A two-electron quantum dot, between two solvable couplings

Two electrons in ℝ² have H = ½(p₁² + p₂² + r₁² + r₂²) + V in oscillator units, with V = 19/r at distance r. In effective atomic units that is ω = 1/361. E is the lowest level with relative angular momentum 4 (a singlet) and an unexcited centre of mass.

Bounds are rounded outwards (lower ones down, upper ones up), and λ's fraction of the way between the solvable couplings is rounded down. Relative errors come from the printed numbers.

Write the state as f(r) times the free r⁴ exp(−r²/4). On f, H = 6 + K + V, and means ⟨…⟩ have the weight r⁹ exp(−r²/2). Here Krᵏ = k rᵏ − k(k + 8) rᵏ⁻². With V = λ/r and ε = E − 6, f = Σcₖrᵏ needs k(k + 8)cₖ = λcₖ₋₁ + (k − 2 − ε)cₖ₋₂, with c₀ = 1.

To end at degree 5 the series needs ε = 5, and then c₁ = (1/9)λ, c₂ = −1/4 + (1/180)λ², c₃ = −(25/1188)λ + (1/5940)λ³, c₄ = 1/64 − (7/8910)λ² + (1/285120)λ⁴, c₅ = (1097/1235520)λ − (1/57915)λ³ + (1/18532800)λ⁵ and c₆ = −1/5376 + (6203/311351040)λ² − (1/4043520)λ⁴ + (1/1556755200)λ⁶. The largest zero of c₆, λ ≈ 16.63398, gives the nodeless ground state f ≈ 1 + 1.848r + 1.287r² + 0.4248r³ + 0.06676r⁴ + 0.004013r⁵.

To end at degree 6 the series needs ε = 6, and then c₁ = (1/9)λ, c₂ = −3/10 + (1/180)λ², c₃ = −(7/270)λ + (1/5940)λ³, c₄ = 1/40 − (13/12960)λ² + (1/285120)λ⁴, c₅ = (37/23400)λ − (43/1853280)λ³ + (1/18532800)λ⁵, c₆ = −1/1680 + (1511/35380800)λ² − (1/2779920)λ⁴ + (1/1556755200)λ⁶ and c₇ = −(713/34398000)λ + (25651/40864824000)λ³ − (23/5837832000)λ⁵ + (1/163459296000)λ⁷. The largest zero of c₇, λ ≈ 20.44154, gives likewise f ≈ 1 + 2.271r + 2.021r² + 0.9080r³ + 0.2182r⁴ + 0.02673r⁵ + 0.001307r⁶.

ε(λ) is concave, being a minimum of linear functions, and λ = 19 lies at least 0.62140 of the way from 16.63398 to 20.44154, so ε ≥ 5 + 0.62140 ≥ 5.6214. The two exact states, used as trial states, give the tangents 5 + 2.36602 × 0.268126 ≤ 5.6344 and 6 − 1.44154 × 0.257401 ≤ 5.6290, whose slopes are their means of 1/r. The chord can be rescaled. Give the first problem 0.38 of the relative kinetic energy and 0.375 of the trap, and the second the rest. They use 16.63398(0.38³ × 0.375)^¼ + 20.44154(0.62³ × 0.625)^¼ ≈ 18.9992 of λ, so ε ≥ 10√(0.38 × 0.375) + 11√(0.62 × 0.625) − 5 ≥ 5.6223.

At λ = 19 itself, take ε = 5.62, the best from a scan, and stop at degree 6, working with exact coefficients and rounding only for display:
f ≈ 1 + (19/9)r + 1.7246r² + 0.69737r³ + 0.14598r⁴ + 0.014562r⁵ + 0.00047849r⁶
(K + V − 5.62)f ≈ 6.266×10⁻⁵r⁵ + 0.0001818r⁶.
Both are positive, so Barta gives ε ≥ 5.62.
With 5.695 and degree 5:
f ≈ 1 + (19/9)r + 1.7208r² + 0.69041r³ + 0.14082r⁴ + 0.012538r⁵
(K + V − 5.695)f ≈ −0.0004743r⁴ − 0.008714r⁵.
Their signs differ everywhere, so the mean energy is lower and ε ≤ 5.695.

⟨Krᵏ⟩ = 0 and ⟨r⟩ = μ = (315/128)√(π/2) ≈ 3.084328 give ⟨r²⟩ = 10, ⟨r³⟩ = 11μ, ⟨r⁴⟩ = 120, ⟨r⁵⟩ = 143μ, ⟨r⁶⟩ = 1680, ⟨r⁷⟩ = 2145μ and ⟨r⁸⟩ = 26880, and so on. So Barta's unrounded f has ⟨f²⟩ ≈ 7857.4, mean 5.62 + 0.00617905 and variance 8.97×10⁻⁶. The series ends at degree 7 with one change of sign at λ ≈ 17.21, where the second level is therefore at least 7, and it rises with λ, so Temple subtracts 8.97×10⁻⁶/(7 − 5.62617905).

Against the estimate ε ≈ 5.62617418 from 14 powers:
method | ε | relative error
chord | ≥ 5.6214 | 0.085%
rescaled chord | ≥ 5.6223 | 0.069%
series of degree 6 | ≥ 5.62 | 0.11%
Temple | ≥ 5.6261725 | 3.0×10⁻⁵%
better tangent | ≤ 5.6290 | 0.050%
series of degree 5 | ≤ 5.695 | 1.2%
mean of Barta's f | ≤ 5.6261791 | 8.7×10⁻⁵%
Hence 11.6261725 ≤ E ≤ 11.6261791.